Forces and potentials from energy bounds for ¹A₁′, ³E′ and ¹E′ in Li₄¹⁰⁺ (centred triangle, R = 0.8 bohr)

Two electrons move in the continuum around fixed nuclei: Li(2), Li(3) and Li(4) form an equilateral triangle, at a distance R from Li(1) at its centre, where R = 0.8. In atomic units Ĥ = h₁ + h₂ + 1/r₁₂, with h = −∇²/2 − 3/r_Li(1) − 3/r_Li(2) − 3/r_Li(3) − 3/r_Li(4). Energies omit the nuclear repulsion, 3·9/0.8 + 3·9/1.3856 ≈ 53.236. The point group is D3h, with Li(1) at (0, 0, 0), Li(2) at (0.80, 0, 0), Li(3) at (−0.40, 0.69, 0) and Li(4) at (−0.40, −0.69, 0). In each of the sectors ¹A₁′ (totally symmetric), ³E′ (transforming like x) and ¹E′, the levels are E₀ ≤ E₁ ≤ …, with each multiplet counted once. What does an enclosure of E₀ prove about the exact state?

Bounds are rounded outwards (lower ones and ρ down, upper ones up), and the factor 2λ + 2c − s is rounded up. Relative widths come from the printed numbers.

Certified lower bounds on the levels of h include −15.897 (1a₁′), −12.251 (1e′), −10.046 (2a₁′) and −7.624 (2e′). Their sums bound the levels of Ĥ, as the repulsion is positive. Bazley's projection, 1/r₁₂ ≥ (Q r₁₂ Q)⁻¹ with Q spanned by the pairs of 21 orbitals, restores part of it:

sector | some low configurations without repulsion | Bazley's E₀ ≥ | Bazley's E₁ ≥
¹A₁′ | (1a₁′)² −31.794, 1a₁′ 2a₁′ −25.943, (1e′)² −24.502 | −30.119 | −24.553
³E′ | 1a₁′ 1e′ −28.148, 1a₁′ 2e′ −23.521, 1e′ 2a₁′ −22.297 | −27.114 | −22.565
¹E′ | 1a₁′ 1e′ −28.148, (1e′)² −24.502, 1a₁′ 2e′ −23.521 | −26.787 | −23.423

A normalized ψ of K correlated Gaussians has λ = ⟨Ĥ⟩ and r = (Ĥ − λ)ψ. Even with half its kinetic energy, h is certified to stay above −22. So with T the electrons' kinetic energy and any s > 0, Ĥ + c ≥ (T + s)/2 for c = 44 + s/2. Given ρ ≤ E₁ and μ ≥ ⟨r|(Ĥ + c)⁻¹|r⟩, the weighted Temple inequality bounds λ − E₀ by ε = μ(ρ + c)/(ρ − λ). Where Bazley's bound on E₀ is closer, ε is the distance to that. The part χ of ψ orthogonal to the exact state lies above ρ and has ⟨χ|Ĥ − E₀|χ⟩ ≤ ε, so ‖χ‖² ≤ b = ε/(ρ − λ) and ⟨χ|T|χ⟩ ≤ τ = 2ε + (2λ + 2c − s)b. By hydrogen's inequality ⟨χ|1/r|χ⟩ ≤ ‖χ‖‖∇χ‖, its 1/r₁₂ is at most √(bτ), and its Σ1/r over both electrons twice that. For an operator A ≥ 0, √⟨A⟩ obeys the triangle inequality, so the exact mean lies between the two values (√⟨ψ|A|ψ⟩ ± √⟨χ|A|χ⟩)², once the larger is divided by 1 − b. Each step is rounded outwards, with μ covering the rounding of λ, and each ± has one more unit in its last digit for the rounding of the root before it. Each Σ1/r is averaged over equivalent centres.

¹A₁′ has ρ = −24.553, s = 10 and c = 49. Some smaller bases give:

K | λ | μ | ε | b | τ | √(T in ψ) ± √τ | exact T
16 | −30.0035 | 0.0178 | 0.0799 | 0.0147 | 0.572 | 3.041 ± 0.758 | [5.2, 14.7]
32 | −30.0097 | 0.00264 | 0.0119 | 0.00219 | 0.0851 | 3.043 ± 0.293 | [7.5, 11.2]
64 | −30.01064 | 0.000243 | 0.00109 | 0.000200 | 0.00778 | 3.0434 ± 0.0884 | [8.7, 9.9]

At K = 128 (56 s), λ = −30.0107282 and μ = 2.02×10⁻⁵. Rounding up, ε = 0.0000905, b = 0.0000905/5.4577282 = 1.66×10⁻⁵, τ = 2·0.0000905 + 27.98·1.66×10⁻⁵ = 0.000646 and √(bτ) = 0.000104.

A | mean in ψ | its root ± √(bound in χ) | exact mean | relative width
T | 9.26219 | 3.0434 ± 0.0256 | [9.10, 9.42] | 3.5%
1/r₁₂ | 1.66639 | 1.2909 ± 0.0103 | [1.639, 1.694] | 3.3%
Σ1/r_Li(1) | 5.52210 | 2.3499 ± 0.0146 | [5.45, 5.60] | 2.7%
Σ1/r_Li(2) | 2.70811 | 1.6456 ± 0.0146 | [2.660, 2.757] | 3.6%

³E′ has ρ = −22.565, s = 10 and c = 49. Some smaller bases give:

K | λ | μ | ε | b | τ | √(T in ψ) ± √τ | exact T
16 | −27.076 | 0.0304 | 0.038 | 0.00843 | 0.362 | 3.331 ± 0.603 | [7.4, 15.7]
32 | −27.0892 | 0.00537 | 0.0248 | 0.00549 | 0.236 | 3.333 ± 0.487 | [8.0, 14.7]
64 | −27.09136 | 0.000580 | 0.00339 | 0.000749 | 0.0322 | 3.333 ± 0.181 | [9.9, 12.4]

At K = 128 (52 s), λ = −27.091554 and μ = 7.21×10⁻⁵. Rounding up, ε = 0.000422, b = 0.000422/4.526554 = 9.33×10⁻⁵, τ = 2·0.000422 + 33.82·9.33×10⁻⁵ = 0.00400 and √(bτ) = 0.000611.

A | mean in ψ | its root ± √(bound in χ) | exact mean | relative width
T | 11.10909 | 3.3330 ± 0.0634 | [10.69, 11.54] | 7.7%
1/r₁₂ | 1.03277 | 1.0163 ± 0.0249 | [0.98, 1.09] | 11%
Σ1/r_Li(1) | 4.21162 | 2.0522 ± 0.0351 | [4.06, 4.36] | 7.1%
Σ1/r_Li(2) | 2.95540 | 1.7191 ± 0.0351 | [2.83, 3.08] | 8.5%

¹E′ has ρ = −23.423, s = 10 and c = 49. Some smaller bases give:

K | λ | μ | ε | b | τ | √(T in ψ) ± √τ | exact T
16 | −26.677 | 0.0469 | 0.110 | 0.0339 | 1.40 | 3.35 ± 1.20 | [4, 22]
32 | −26.6952 | 0.00741 | 0.0580 | 0.0178 | 0.733 | 3.354 ± 0.858 | [6, 19]
64 | −26.69780 | 0.00104 | 0.00813 | 0.00249 | 0.103 | 3.354 ± 0.322 | [9.1, 13.6]

At K = 128 (50 s), λ = −26.698162 and μ = 0.000128. Rounding up, ε = 0.001000, b = 0.001000/3.275162 = 0.000306, τ = 2·0.001000 + 34.61·0.000306 = 0.0126 and √(bτ) = 0.00197.

A | mean in ψ | its root ± √(bound in χ) | exact mean | relative width
T | 11.2515 | 3.354 ± 0.114 | [10.4, 12.1] | 15%
1/r₁₂ | 1.35767 | 1.1652 ± 0.0445 | [1.25, 1.47] | 16%
Σ1/r_Li(1) | 4.31475 | 2.0772 ± 0.0629 | [4.05, 4.59] | 13%
Σ1/r_Li(2) | 2.92924 | 1.7115 ± 0.0629 | [2.71, 3.15] | 15%

The total energy E is E₀ ∈ [λ − ε, λ] plus the centres' own [53.2355, 53.2356]. The virial theorem gives the force on a uniform stretch, −R dE/dR = E + ⟨T⟩:

state | E | E + ⟨T⟩ | dE/dR | the frame tends to
¹A₁′ | [23.2246, 23.2249] | [32.3246, 32.6449] | [−40.81, −40.40] | expand
³E′ | [26.1435, 26.1441] | [36.8335, 37.6841] | [−47.2, −46.0] | expand
¹E′ | [26.5363, 26.5375] | [36.9363, 38.6375] | [−48.3, −46.1] | expand

The exact means are ordered (with chains of overlapping ones in braces) as follows.
T: ¹A₁′ < {¹E′, ³E′}
1/r₁₂: ³E′ < ¹E′ < ¹A₁′
Σ1/r_Li(1): {¹E′, ³E′} < ¹A₁′
Σ1/r_Li(2): {¹A₁′, ¹E′, ³E′}, where ¹A₁′ lies below ³E′